Lowest level of a tromino with free and hard walls

A ·
B C

In the union of these 3 unit squares, a particle has the energy ∫|∇ψ|² + ∮αψ², so that ∂ψ/∂n + αψ = 0 on the boundary. Here α = ∞ (hard, ψ = 0) along the bottom of BC; and α = 0 (free, or Neumann) on every other wall. Bound the lowest eigenvalue λ, in the continuum. Which shared edges matter most to the lower bound?

Bounds are rounded outwards (lower ones down, upper ones up). Gaps and losses come from the printed bounds.

Along a straight run of squares, the energy per unit probability is at least the lowest level of an interval with the same length and end coefficients.

direction | runs | length | α at the ends | level ≥
along x | A | 1 | 0, 0 | 0
along x | BC | 2 | 0, 0 | 0
along y | AB | 2 | 0, ∞ | 0.616
along y | C | 1 | 0, ∞ | 2.467

No square's two runs are cheaper than A's, so slicing gives λ ≥ 0.616.

From above, try a piecewise bilinear ψ with these corner values:

18 19  ·
13 10  4
 0  0  0

Summed over A to C, ∫|∇ψ|² = (316 + 816 + 384)/6 = 758/3 and ∫ψ² = (8254 + 1596 + 624)/36 = 5237/18. So λ ≤ 4548/5237 ≤ 0.8685.

Hersch's method gives each shared edge its own number p, and adds p∫ψ² over that edge to the energy on one side and −p∫ψ² on the other, which changes nothing in total. Each square then separates into intervals with these Robin coefficients at their ends (α at walls), and λ is at least the lowest square's level. The table gives each interval's two coefficients and its ground state, with rounded constants and coordinates measured within the square, and adds up the exact levels, each rounded down.

square | x ends: ground state | y ends: ground state | level ≥
A | (0, 0): 1 | (1.02, 0): cos(0.867(1−y)) | 0.750
B | (0, 1.13): cos(0.899x) | (∞, −1.02): sinh(0.245y) | 0.807 − 0.061 = 0.746
C | (−1.13, 0): cosh(1.31(1−x)) | (∞, 0): sin(πy/2) | −1.712 + 2.467 = 0.755

Hence λ ≥ 0.746, set by B. Subdividing tightens this. Each row below uses the optimal p on its grid for the lower bound, and Rayleigh–Ritz with piecewise biquadratic functions for the upper one. Graded parts grow as 1:3:5:… from both ends.

parts per side | numbers p | functions | lower | upper | gap/upper | time
1 | 2 | 16 | 0.750 | 0.780 | 3.8% | 4 ms
2 equal | 16 | 56 | 0.759 | 0.775 | 2.1% | 6 ms
4 graded | 80 | 208 | 0.7676 | 0.7716 | 0.52% | 10 ms
8 graded | 352 | 800 | 0.7700 | 0.7711 | 0.14% | 30 ms
16 graded | 1472 | 3136 | 0.77073 | 0.77101 | 0.036% | 0.1 s

The undivided squares give 0.7506 with optimal p. Here one edge at a time is held at p = 0, a plain Neumann cut, and the others are re-optimized.

edge | size of its best p | λ ≥ | loss
A–B | 1.02 | 0 | 0.7506
B–C | 1.13 | 0.6168 | 0.1338

The largest p, 1.13 at B–C, isn't the most needed: its two squares hold 19% of the best trial state, and those of A–B hold 96%.